Frustrating spins 1/2 on a 13-site fragment of the face-centred cubic lattice

All 13 sites have spin s = 1/2. H = Σ J Sᵢ·Sⱼ over 18 bonds:
J = 1 on 1–3, 1–4, 2–5, 2–6, 3–7, 4–8, 5–7, 6–8, 7–11, 8–11, 9–11, 10–11, 11–12, 11–13
J = x on 7–9, 7–12, 8–10, 8–13
As x rises from 0, bound the first point x* at which the ground state's total spin changes.

Bounds are rounded outwards (lower ones down, upper ones up), and the intercepts and slopes of the states' lines are rounded up.

Write H = A + xB. For x ≤ 0, Lieb–Mattis applies to the sublattices {1,2,7,8,9,10,12,13} and {3,4,5,6,11}, of spins 8×1/2 = 4 and 5×1/2 = 5/2, so S = 3/2. Let E be the lowest energy with S = 3/2, and F that of the other 6 sectors. Certified diagonalization (0.2 s) gives, at x = 0:
S | multiplets | energy ≥ | slope ⟨B⟩ ≤
1/2 | 429 | −4.911 | 0.346
3/2 | 572 | −5.388 | 0.639
5/2 | 429 | −4.910 | 0.567
7/2 | 208 | −3.730 | 0.788
9/2 | 65 | −2.028 | 0.819
The 2 sectors left out have energy ≥ −0.090.

Split B into solvable pieces, with S(…) summing spins:
  S₇·S(9,12) ≥ −(1/2)×(1 + 1) = −1; likewise S₈·S(10,13)
So B ≥ −2×1 = −2. By Weyl, F ≥ −4.911 − 2x while E's state at x = 0 gives E ≤ −5.387 + 0.639x, so x* ≥ 0.476/2.639 ≥ 0.180.

E and F are concave, so they lie above their chords and below their states' lines ⟨A⟩ + x⟨B⟩. The spin holds while one of E's lines is under F's chords, and has changed once one of F's lines is under E's chords.
x = 2: E ≥ −7.494 with line −3.813 − 1.84x, and F ≥ −7.139 (S = 1/2) with line −3.239 − 1.949x.
  −5.387 + 0.639x minus F's chord is −0.476 at 0 and 3.03 at 2, so x* ≥ 2×0.476/3.506 ≥ 0.27.
x = 1: E ≥ −5.801 with line −4.372 − 1.427x, and F ≥ −5.275 (S = 1/2) with line −3.932 − 1.342x.
  −5.387 + 0.639x minus F's chord is −0.476 at 0 and 0.527 at 1, so x* ≥ 1×0.476/1.003 ≥ 0.47.
x = 0.5: E ≥ −5.279 with line −5.052 − 0.452x, and F ≥ −4.879 (S = 1/2) with line −4.765 − 0.225x.
  [0, 0.5] is safe: at worst, where two of E's lines meet at 0.335/1.091, −5.190 < −4.892.
  [0.5, 1] is safe: at worst, where two of E's lines meet at 0.68/0.975, −5.367 < −5.036.
  [1, 2] is safe: at worst, at 2, −7.493 < −7.139.

So S = 3/2 for every x up to 2, and x* is larger, if it exists. Classical spins start to cant near 0.333. Further diagonalization finds a ground state with S = 3/2 at x = 3, 5 and 10.